A two-dimensional donor in a disc with a magnetic field: local-energy bounds

In effective atomic units, H = ½(−i∇ + A)² − 1/r acts in the 2D continuum region r < 1, with ψ = 0 at r = 1. The vector potential A_φ = r describes a uniform field B = 2. States go as e^(imφ). Bound E, the lowest level with m = 0, from both sides. Levels are counted within that sector.

Bounds, including intermediate ones, are rounded outwards (lower ones down, upper ones up). Gaps and shortfalls come from the printed numbers.

Here ½(m/r + A_φ)² = ½r². The term ½r² is at least 0. Removing the wall at r = 1 lowers every level, to the Coulomb level n = 1/2, so E ≥ −1²/(2·0.5²) = −2.000. A share 0.83 of the kinetic energy holds −1/r above its level n = 1/2, −2/0.83. The other 0.17 sees the empty cavity, whose lowest level exceeds 2.891, so E ≥ 0.17·2.891 − 2/0.83 ≥ −1.919.

Put r = x and write the radial function as f(x). On 0 < x < 1,
  Hf = [−x f″ − f′ − (2 − x³)f]/(2x).
The boundary condition is f(1) = 0. If f > 0 inside, E lies between the extremes of the local energy e = Hf/f (Barta). For e to stay finite, f needs f′(0) = −2f(0) (the cusp) and f″(1) = −f′(1).

For f = a₀ + a₁x + a₂x² + a₃x³ that means 2a₀ + a₁ = 0, a₀ + a₁ + a₂ + a₃ = 0 and a₁ + 4a₂ + 9a₃ = 0, so f = 5 − 10x + 7x² − 2x³ = (1 − x)(5 − 5x + 2x²). Then e = (−8 − 4x + 5x² − 5x³ + 2x⁴)/(10 − 10x + 4x²), which is least at x = 1 and greatest at x = 0, so −2.5 ≤ E ≤ −0.8.

Degree 4 allows:
  f = (1 − x)(9 − 9x + 5x² − x³) = 9 − 18x + 14x² − 6x³ + x⁴,
  f′ = −18 + 28x − 18x² + 4x³,
  f″ = 28 − 36x + 12x²,
  2x·Hf = −20x + 26x² + 5x³ − 20x⁴ + 14x⁵ − 6x⁶ + x⁷,
  e = (−20 + 6x + 11x² − 9x³ + 5x⁴ − x⁵)/(18 − 18x + 10x² − 2x³).
Expand both polynomials in x^j(1 − x)^(5 − j):
j | numerator | denominator | ratio
0 | −20 | 18 | −1.111
1 | −94 | 72 | −1.306
2 | −165 | 118 | −1.398
3 | −140 | 100 | −1.400
4 | −56 | 44 | −1.273
5 | −8 | 8 | −1.000
The denominators are positive, so f has no other zero and e is a weighted mean of the ratios. Rows 3 and 5 prove −1.400 ≤ E ≤ −1.000.

Degree 7 does better:
  f = (1 − x)(635 − 635x + 405x² − 185x³ + 88x⁴ − 30x⁵ + 6x⁶) = 635 − 1270x + 1040x² − 590x³ + 273x⁴ − 118x⁵ + 36x⁶ − 6x⁷,
  f′ = −1270 + 2080x − 1770x² + 1092x³ − 590x⁴ + 216x⁵ − 42x⁶,
  f″ = 2080 − 3540x + 3276x² − 2360x³ + 1080x⁴ − 252x⁵,
  2x·Hf = −1620x + 3230x² − 2553x³ + 1134x⁴ − 20x⁵ − 368x⁶ + 285x⁷ − 118x⁸ + 36x⁹ − 6x¹⁰,
  e = (−1620 + 1610x − 943x² + 191x³ + 171x⁴ − 197x⁵ + 88x⁶ − 30x⁷ + 6x⁸)/(1270 − 1270x + 810x² − 370x³ + 176x⁴ − 60x⁵ + 12x⁶).
Expand both polynomials in x^j(1 − x)^(8 − j):
j | numerator | denominator | ratio
0 | −1620 | 1270 | −1.27559
1 | −11350 | 8890 | −1.27672
2 | −35033 | 27480 | −1.27485
3 | −62377 | 48940 | −1.27456
4 | −70069 | 54926 | −1.27570
5 | −50833 | 39814 | −1.27676
6 | −23262 | 18228 | −1.27617
7 | −6154 | 4828 | −1.27465
8 | −724 | 568 | −1.27465
Rows 5 and 3, rounded outwards, prove −1.27677 ≤ E ≤ −1.27456. Subdivision sharpens that to −1.27590 ≤ E ≤ −1.27464, with e least near x = 0.09.

The next level in the sector is Δ ≈ 12.2 higher. Polynomials fitted to flatten e about a numerical solution's energy, checked exactly, give:
degree | lower | upper | gap/Δ | seconds
5 | −1.290 | −1.253 | 0.0030 | 0.007
7 | −1.27583 | −1.27540 | 3.5e-5 | 0.01
9 | −1.2756173 | −1.2756138 | 2.9e-7 | 0.01

At E ≈ −1.276 the eigenfunction's series begins 1 − 2x + 1.64x² − 0.931x³ + 0.440x⁴ − 0.210x⁵, and f/635 begins 1 − 2x + 1.64x² − 0.929x³ + 0.430x⁴ − 0.186x⁵. The printed f of degree 7 has ⟨r⟩ ≈ 0.3345, against 0.3345 for the eigenfunction (both uncertified). Its bounds are 1.0e-4 Δ apart, while its mean energy agrees with E to 1e-8 Δ. The comparison bounds fall short of the best upper bound by 0.059 Δ (free atom) and 0.053 Δ (shared kinetic energy).

Local-energy bounds on the same level as the outer wall moves:
outer wall's r | lower | upper
0.7 | 0.255 | 0.256
0.9 | −0.979 | −0.978
1 | −1.276 | −1.275
1.3 | −1.678 | −1.677
The level crosses zero between r = 0.7 and 0.9.